Free energy of the spin-½ XY ferromagnet in a field on the hyperoctagon lattice at T = 2

The infinite hyperoctagon lattice has sites A, B, C and D in each cell (x,y,z). The bonds are A–B, A–C(1,0,0), A–D(0,0,−1), B–C, B–D, C–D(0,1,0) and their translates, where a bare letter means cell 0. Each site has Pauli matrices X, Y, Z, and H is the sum of −XᵢXⱼ − YᵢYⱼ over bonds and −2 Zᵢ over sites. Bound f = −T ln tr e^(−H/T) per site.

Bounds are rounded outwards (lower ones down, upper ones up). Gaps and their scale Δ come from the printed numbers, and Δ is rounded up.

Cover the lattice with copies of a tile of N sites. The product of their Gibbs states gives Nf ≤ −T ln tr e^(−H_tile/T) + ⟨cut bonds⟩ (Gibbs–Bogoliubov). For a lower bound, put bonds related by H's symmetries in one class, and divide each coupling in the tile by the share of its class that the tiles keep. H is then the mean of that tiling's symmetric images, and as f is concave in H, Nf is at least the scaled tile's free energy.

The tile 1 = A, 2 = B, 3 = C, 4 = D has these levels, with Sᶻ = ΣZᵢ/2.
Sᶻ = 0: on ↑↑↓↓, ↑↓↑↓, ↑↓↓↑, ↓↑↑↓, ↓↑↓↑, ↓↓↑↑, [0, −2, −2, 0, 0, 0; −2, 0, 0, −2, 0, 0; −2, 0, 0, 0, −2, 0; 0, −2, 0, 0, 0, −2; 0, 0, −2, 0, 0, −2; 0, 0, 0, −2, −2, 0] gives −4, −2 (×2), 2 (×2), 4
Sᶻ = ±1: on ↑↑↑↓, ↑↑↓↑, ↑↓↑↑, ↓↑↑↑, [0, 0, −2, 0; 0, 0, −2, 0; −2, −2, 0, −2; 0, 0, −2, 0] gives −2√3, 0 (×2), 2√3
Sᶻ = ±2: 0
These are without the field, which adds −4 Sᶻ.
The trace is e^(4) + e^(3.73) + 3e^(2) + 2e^(1) + e^(0.27) + … ≈ 127.22, and the cut bonds average zero, so f ≤ −2.4229. Scaling 1–2, 2–3, 2–4 by 2 makes the trace e^(5.46410) + 2e^(4) + 4e^(2) + e^(1.464) + e^(−1.46) + … ≈ 380.0, so f ≥ −2.9701.

These are the bounds from the most compact tiles found, with times that leave out that search.
N | bonds kept | f ≥ | f ≤ | time
4 | 3 of 6 | −2.9701 | −2.4229 | 0.02 s
8 | 7 of 12 | −2.8622 | −2.4517 | 0.04 s
12 | 12 of 18 | −2.7810 | −2.4798 | 3 s

Now order the sites by z, then y, then x, then letter. Give each a shield, a few earlier sites, and let h be its bonds to earlier sites plus its field. By strong subadditivity, f is at least the mean over sites of ⟨h⟩ − T[S(site and shield) − S(shield)]. Each term alone is at least −T ln λmax(R), where R is e^(−h/T) traced over the site.
A has the earlier neighbour D(0,0,−1), and R has eigenvalues 3.528, 3.914. Its shield then grows by C(0,−1,0), A(−1,0,0), C(1,−1,0).
B has the earlier neighbour A, and R has eigenvalues 3.528, 3.914. Its shield then grows by C(0,−1,0), A(−1,0,0), D(0,1,−1).
C has the earlier neighbours B, A(−1,0,0), and R has eigenvalues 3.086, 4.052, 4.863, 5.829. Its shield then grows by D(0,1,−1), D(−1,1,−1).
D has the earlier neighbours B, C(0,−1,0), and R has eigenvalues 3.086, 4.052, 4.863, 5.829. Its shield then grows by D(−1,0,0), D(−1,−1,0).
So −(1/2) ln(3.914 × 3.914 × 5.829 × 5.829) gives f ≥ −3.13. The Markov entropy decomposition instead minimizes that mean over density matrices that agree wherever their images under H's symmetries overlap, with shields grown to k sites. Its gap to the best tiling's f ≤ −2.4798 is given relative to Δ = 1.26, the most that the best lower bound lets f lie below −T ln 2.
k | unknown averages | f ≥ | gap/Δ | time
1 | 8 | −2.7451 | 21% | 0.2 s
2 | 20 | −2.6689 | 15% | 0.2 s
3 | 110 | −2.6442 | 13% | 0.7 s
4 | 480 | −2.6403 | 13% | 3 s

These are some uncertified averages in the density matrices that attain those bounds, with a dash where none of them holds the sites.
average | k = 1 | k = 2 | k = 4
⟨XX⟩ on A, B | 0.364 | 0.324 | 0.292
⟨Z⟩ on A | 0.502 | 0.529 | 0.541
⟨XX⟩ on A, C(0,−1,0) | – | 0.209 | 0.069
⟨XX⟩ on D(0,0,−1), C(0,−1,0) | – | 0.317 | 0.061
⟨XX⟩ on B, C(0,−1,0) | 0.430 | 0.242 | 0.133

With translations as the only lattice symmetry, k = 3 gives −2.6525. For comparison, the high-temperature series −T ln 2 − (7/2)T⁻¹ + (103/12)T⁻³ is no bound. It is set beside the bounds on f here.
T | k = 3 ≥ | tiles ≤ | series
8 | −5.969 | −5.909 | −5.966
4 | −3.552 | −3.447 | −3.513
2 | −2.645 | −2.479 | −2.063
1 | −2.406 | −2.166 | 4.390
1/2 | −2.383 | −2.069 | 61.320